NH₃⁹⁺ as a chain with a short middle bond, lowest π state: a two-sided bound from Temple's inequality, with the next level bounded by Sturmians

An electron moves around these fixed nuclei, with positions (x, y, z) in bohr:
  1: charge 7 at (0, 0, −0.01)
  2: charge 1 at (0, 0, 0.64)
  3: charge 1 at (0, 0, 1.14)
  4: charge 1 at (0, 0, 1.79)
E is the lowest level that is odd in x. In atomic units, without the constant repulsion between the nuclei, H = −∇²/2 + V, where V is the sum over the nuclei of −(charge)/(distance from the nucleus). The lowest such state is χ = x times a positive function, as it has no nodes beyond those that its symmetry forces. Since ∇²χ = 0, ∇²(χf) = χΔf, where Δf = ∇²f + 2∇χ·∇f/χ.
A variational calculation with many Gaussians gives E ≈ −8.726 (computed). It guides the search, but the proof does not rely on it. The task is to bound E from both sides, without a basis set. Proved bounds are rounded outwards at each step, and the window comes from the printed bounds.

Let E₁ be the next level among states that are odd in x and even in y, as the lowest one is. On these states (H − E)(H − E₁) ≥ 0, as no level lies between. For a trial state with mean ⟨H⟩ < E₁ and variance σ² = ⟨H²⟩ − ⟨H⟩², that gives
  ⟨H⟩ − σ²/(E₁ − ⟨H⟩) ≤ E ≤ ⟨H⟩ (Temple's inequality).
E₁ may be replaced by a proved lower bound that is still above ⟨H⟩, but not by a variational estimate, which is too high. So first bound E₁ from below.

Let T = (k² − ∇²)/2. By the Birman–Schwinger principle, H has as many levels below −k²/2 as −kT⁻¹V has eigenvalues above k. For one nucleus of charge Z, that operator's eigenvalues are Z/n, and its eigenfunctions are the Sturmians of shell n, which are hydrogen-like orbitals that all have the exponent k. Keep the shells n ≤ N on each nucleus, and raise its other eigenvalues to Z/(N + 1). In the inner product ⟨f|T|g⟩, that gives
  −kT⁻¹V ≤ C + F,
where the number C is the sum of Z/(N + 1) over the nuclei, and F is the sum of Z(1/n − 1/(N + 1)) times the projection on each shell that is kept. F has finite rank, so its eigenvalues are those of a small matrix of the Sturmians' overlaps. These are polynomials times exponentials, such as (1 + kR) exp(−kR) for two 1s Sturmians a distance R apart. If C plus F's second largest eigenvalue on these states is at most k, then E₁ ≥ −k²/2. Here are the smallest such k, rounded up, as shells are added:
  N | size of the matrix | C | k | F's two largest eigenvalues | −k²/2, rounded down
  2 | 4 | 3.333 | 3.62 | 1.221, 0.283 | −6.6
  3 | 12 | 2.500 | 3.35 | 1.911, 0.842 | −5.7
At k = 3.35, the condition was verified in interval arithmetic, which proves E₁ ≥ −5.7.

Terms that are alike share a coefficient, and are written as sums:
  Σ is over all the nuclei
  Σ_A is over nucleus 1
  Σ_B is over nucleus 2
  Σ_C is over nucleus 3
  Σ_D is over nucleus 4
  Σ_K is over the pair (2, 3), 0.50 apart
  Σ_L is over the pair (1, 2), 0.65 apart
  Σ_M is over the pair (3, 4), 0.65 apart
Inside a sum, a is the electron's distance from the first nucleus and b from the second. So |∇a| = 1 and Δa = 4/a, and c = ∇a·∇b is the cosine of the angle between the directions to the two nuclei. Also r² = x² + y² + z².

Now take ψ = χP, with P a combination of Slater-like functions, so that Hψ = χ(VP − ΔP/2). The variance is the mean square of Hψ/ψ − ⟨H⟩, the deviation of the local energy. The tables of regions show where that is large, but do not steer the search. Each round scans a fixed list of functions, with exponents and constants sized from the variational calculation, skipping any that are nearly combinations of those in use. Of the candidates that do not raise ⟨H⟩ too far, it keeps the one that gives the least σ². The others shown are sampled afterwards, favouring a low σ² or ⟨H⟩ but leaving out near-ties with the one kept. These rounds are only computed, and the last state is then treated rigorously.

Using the computed E, draw an exponent at random near 0.9√(−2E), and round it. Start with equal orbitals on all the nuclei, P = Σ(exp(−4a)).
Then ⟨H⟩ ≈ −5.535 and σ² ≈ 28. As ⟨H⟩ is above −5.7, this gives no lower bound yet.

Round 1. The variance comes from these regions:
  region | probability | share of σ² | mean deviation there
  within 0.2 of nucleus 2 | 1% | 9% | 19
  within 0.2 of nucleus 3 | 1% | 13% | 23
  within 0.2 of nucleus 4 | under 0.5% | 16% | 32
  over 1 from every nucleus | 9% | 3% | −2.9
  elsewhere | 89% | 59% | −0.1
Some of the candidates have these Laplacians:
  f = Σ_L(exp(−3.2a − 0.8b)), Δf = Σ_L((−12.8/a − 3.2/b + 0.64(17 + 8c)) exp(−3.2a − 0.8b)).
  f = Σ_L(exp(−4a − 2b)), Δf = Σ_L((−16/a − 8/b + 20 + 16c) exp(−4a − 2b)).
  f = Σ_M(exp(−4b)/(2 + a)), Δf = Σ_M((−16/(b(2 + a)) + 16/(2 + a) − 4/(a(2 + a)²) + 8c/(2 + a)² + 2/(2 + a)³) exp(−4b)).
  f = Σ_A(a exp(−4a)), Δf = Σ_A((4/a − 24 + 16a) exp(−4a)).
  f = Σ_L(ab exp(−5a − 5b)), Δf = Σ_L((4a/b + 4b/a − 10a(3 + c) − 10b(3 + c) + 2c + 50ab(1 + c)) exp(−5a − 5b)).
  f = Σ_A(a³ exp(−4a)), Δf = Σ_A((18a − 40a² + 16a³) exp(−4a)).
With the coefficients that minimize σ² for each of the 90 candidates, the results include:
  function | its coefficient | ⟨H⟩ | σ²
  Σ_L(exp(−3.2a − 0.8b)) | 190 | −8.692 | 0.557
  Σ_L(exp(−4a − 2b)) | 20 | −7.309 | 18.9
  Σ_M(exp(−4b)/(2 + a)) | −2.1 | −6.483 | 22.6
  Σ_A(a exp(−4a)) | 22 | −8.030 | 7.76
  Σ_L(ab exp(−5a − 5b)) | 150 | −6.148 | 24.9
  Σ_A(a³ exp(−4a)) | −120 | −5.776 | 4.64
Keep Σ_L(exp(−3.2a − 0.8b)). Rounded, P = Σ(exp(−4a)) + 200 Σ_L(exp(−3.2a − 0.8b)).
Then ⟨H⟩ ≈ −8.69 and σ² ≈ 0.56. Temple's correction is about 0.56/3.0 ≈ 0.19.

Round 2. The variance comes from these regions:
  region | probability | share of σ² | mean deviation there
  within 0.2 of nucleus 1 | 2% | 14% | −1.6
  within 0.2 of nucleus 2 | under 0.5% | 5% | 4.0
  over 1 from every nucleus | 9% | 1% | −0.18
  elsewhere | 89% | 80% | within ±0.05
Some of the candidates have these Laplacians:
  f = Σ_D(exp(−10a)), Δf = Σ_D((100 − 40/a) exp(−10a)).
  f = z exp(−6√(0.3 + r²)), Δf = (36r²z/(0.3 + r²) + 6r²z/((0.3 + r²)√(0.3 + r²)) − 42z/√(0.3 + r²)) exp(−6√(0.3 + r²)).
  f = Σ_C(a² exp(−6a)), Δf = Σ_C((10 − 48a + 36a²) exp(−6a)).
  f = Σ_M((a − b)² exp(−2a − 2b)), Δf = Σ_M((8(a − b)/a − 8(a − b)²/a − 8(a − b)/b − 8(a − b)²/b + 4(1 − c) + 8(1 + c)(a − b)²) exp(−2a − 2b)).
  f = Σ_L(b exp(−4a)), Δf = Σ_L((4/b − 16b/a + 16b − 8c) exp(−4a)).
  f = Σ_C(a exp(−10a)), Δf = Σ_C((4/a − 60 + 100a) exp(−10a)).
With the coefficients that minimize σ² for each of the 89 candidates, the results include:
  function | its coefficient | ⟨H⟩ | σ²
  Σ_D(exp(−10a)) | no gain (meaning under about 1%)
  z exp(−6√(0.3 + r²)) | −850 | −8.713 | 0.321
  Σ_C(a² exp(−6a)) | 65 | −8.692 | 0.533
  Σ_L(ab exp(−5a − 5b)) | −2400 | −8.715 | 0.267
  Σ_M((a − b)² exp(−2a − 2b)) | no gain
  Σ_L(b exp(−4a)) | 46 | −8.714 | 0.106
  Σ_C(a exp(−10a)) | no gain
Keep Σ_L(b exp(−4a)). Rounded, P = Σ(exp(−4a)) + 180 Σ_L(exp(−3.2a − 0.8b)) + 50 Σ_L(b exp(−4a)).
Then ⟨H⟩ ≈ −8.712 and σ² ≈ 0.11. Temple's correction is about 0.11/3.0 ≈ 0.037.

Round 3. The variance comes from these regions:
  region | probability | share of σ² | mean deviation there
  within 0.2 of nucleus 1 | 1% | 18% | −1.1
  within 0.2 of nucleus 2 | under 0.5% | 3% | 1.5
  within 0.2 of nucleus 4 | under 0.5% | 1% | 21
  over 1 from every nucleus | 12% | 15% | 0.29
  elsewhere | 87% | 63% | −0.02
Some of the candidates have these Laplacians:
  f = z exp(−4√(1 + r²))/(1 + r²), Δf = (−28z/((1 + r²)√(1 + r²)) − 14z/(1 + r²)² + 16r²z/(1 + r²)² + 20r²z/((1 + r²)²√(1 + r²)) + 8r²z/(1 + r²)³) exp(−4√(1 + r²)).
  f = Σ_A(exp(−6a)), Δf = Σ_A((36 − 24/a) exp(−6a)).
  f = Σ_C(exp(−4a)/(0.5 + a)), Δf = Σ_C((−16/(a(0.5 + a)) + 16/(0.5 + a) − 4/(a(0.5 + a)²) + 8/(0.5 + a)² + 2/(0.5 + a)³) exp(−4a)).
With the coefficients that minimize σ² for each of the 88 candidates, the results include:
  function | its coefficient | ⟨H⟩ | σ²
  Σ_M(exp(−4b)/(2 + a)) | −2.5 | −8.7151 | 0.101
  z exp(−4√(1 + r²))/(1 + r²) | 350 | −8.7198 | 0.0696
  Σ_A(a exp(−4a)) | −21 | −8.7170 | 0.0643
  Σ_A(exp(−6a)) | 11 | −8.7168 | 0.0687
  Σ_C(exp(−4a)/(0.5 + a)) | 0.67 | −8.7141 | 0.105
Keep Σ_A(a exp(−4a)). Rounded, P = Σ(exp(−4a)) + 200 Σ_L(exp(−3.2a − 0.8b)) + 54 Σ_L(b exp(−4a)) − 20 Σ_A(a exp(−4a)).
Then ⟨H⟩ ≈ −8.717 and σ² ≈ 0.065. Temple's correction is about 0.065/3.0 ≈ 0.022.

Round 4. The variance comes from these regions:
  region | probability | share of σ² | mean deviation there
  within 0.2 of nucleus 1 | 2% | under 0.5% | −0.05
  within 0.2 of nucleus 2 | under 0.5% | 7% | 1.8
  within 0.2 of nucleus 4 | under 0.5% | 1% | 21
  over 1 from every nucleus | 10% | 11% | 0.14
  elsewhere | 88% | 81% | −0.02
Some of the candidates have these Laplacians:
  f = Σ_B(a² exp(−6a)), Δf = Σ_B((10 − 48a + 36a²) exp(−6a)).
  f = Σ_L((a² − b²) exp(−6a)), Δf = Σ_L((−48a + 24b²/a + 36a² − 36b² + 24bc) exp(−6a)).
  f = Σ_B(a exp(−4a)), Δf = Σ_B((4/a − 24 + 16a) exp(−4a)).
  f = Σ_M(exp(−3.2a − 0.8b)), Δf = Σ_M((−12.8/a − 3.2/b + 0.64(17 + 8c)) exp(−3.2a − 0.8b)).
With the coefficients that minimize σ² for each of the 87 candidates, the results include:
  function | its coefficient | ⟨H⟩ | σ²
  Σ_B(a² exp(−6a)) | 88 | −8.7239 | 0.0280
  Σ_L((a² − b²) exp(−6a)) | no gain
  Σ_B(a exp(−4a)) | 27 | −8.7242 | 0.0276
  Σ_M(exp(−3.2a − 0.8b)) | 10 | −8.7178 | 0.0600
  Σ_L(exp(−4a − 2b)) | −69 | −8.7229 | 0.0249
Keep Σ_L(exp(−4a − 2b)). Rounded, P = Σ(exp(−4a)) + 210 Σ_L(exp(−3.2a − 0.8b)) + 36 Σ_L(b exp(−4a)) − 40 Σ_A(a exp(−4a)) − 69 Σ_L(exp(−4a − 2b)).
Then ⟨H⟩ ≈ −8.7227 and σ² ≈ 0.026. Temple's correction is about 0.026/3.0 ≈ 0.0087.

Round 5. The variance comes from these regions:
  region | probability | share of σ² | mean deviation there
  within 0.2 of nucleus 1 | 2% | 4% | 0.02
  within 0.2 of nucleus 2 | under 0.5% | 1% | 0.21
  within 0.2 of nucleus 4 | under 0.5% | 5% | 23
  over 1 from every nucleus | 10% | 6% | −0.08
  elsewhere | 88% | 84% | 0.01
Some of the candidates have these Laplacians:
  f = Σ_K(exp(−4a)/(0.5 + b)), Δf = Σ_K((−16/(a(0.5 + b)) + 16/(0.5 + b) − 4/(b(0.5 + b)²) + 8c/(0.5 + b)² + 2/(0.5 + b)³) exp(−4a)).
  f = Σ_K(exp(−2a − 2b)), Δf = Σ_K((−8/a − 8/b + 8 + 8c) exp(−2a − 2b)).
  f = Σ_C(exp(−4a)), Δf = Σ_C((16 − 16/a) exp(−4a)).
  f = Σ_K((a + b) exp(−2a − 2b)), Δf = Σ_K((4/a + 4/b − 24 − 8a/b − 8b/a + 8a + 8b − 8c + 8ac + 8bc) exp(−2a − 2b)).
  f = Σ_M(exp(−2a − 4b)), Δf = Σ_M((−8/a − 16/b + 20 + 16c) exp(−2a − 4b)).
  f = Σ_M(exp(−3a − 3b)), Δf = Σ_M((−12/a − 12/b + 18 + 18c) exp(−3a − 3b)).
With the coefficients that minimize σ² for each of the 86 candidates, the results include:
  function | its coefficient | ⟨H⟩ | σ²
  Σ_K(exp(−4a)/(0.5 + b)) | 1.2 | −8.72318 | 0.0233
  Σ_K(exp(−2a − 2b)) | −400 | −8.72483 | 0.0117
  Σ_C(exp(−4a)) | 2.7 | −8.72343 | 0.0213
  Σ_K((a + b) exp(−2a − 2b)) | 17 | −8.72590 | 0.00837
  Σ_M(exp(−2a − 4b)) | −2.8 | −8.72382 | 0.0204
  Σ_B(a exp(−4a)) | 14 | −8.72596 | 0.00978
  Σ_M(exp(−3a − 3b)) | −2.5 | −8.72333 | 0.0233
Keep Σ_K((a + b) exp(−2a − 2b)). Rounded, P = Σ(exp(−4a)) + 600 Σ_L(exp(−3.2a − 0.8b)) + 104 Σ_L(b exp(−4a)) − 110 Σ_A(a exp(−4a)) − 170 Σ_L(exp(−4a − 2b)) + 17 Σ_K((a + b) exp(−2a − 2b)).
Then ⟨H⟩ ≈ −8.7259 and σ² ≈ 0.0085. Temple's correction is about 0.0085/3.0 ≈ 0.0028.
One more round still finds a gain, but only five rounds were planned, so stop here.

For the last state kept, integration with interval arithmetic on boxes, with separate bounds at the nuclei and far away, gives −8.72604 ≤ ⟨H⟩ ≤ −8.72577 and σ² ≤ 0.00851. Temple's correction is at most 0.00851/3.02 ≤ 0.00282, which proves −8.72886 ≤ E ≤ −8.72577, a window of 0.0031.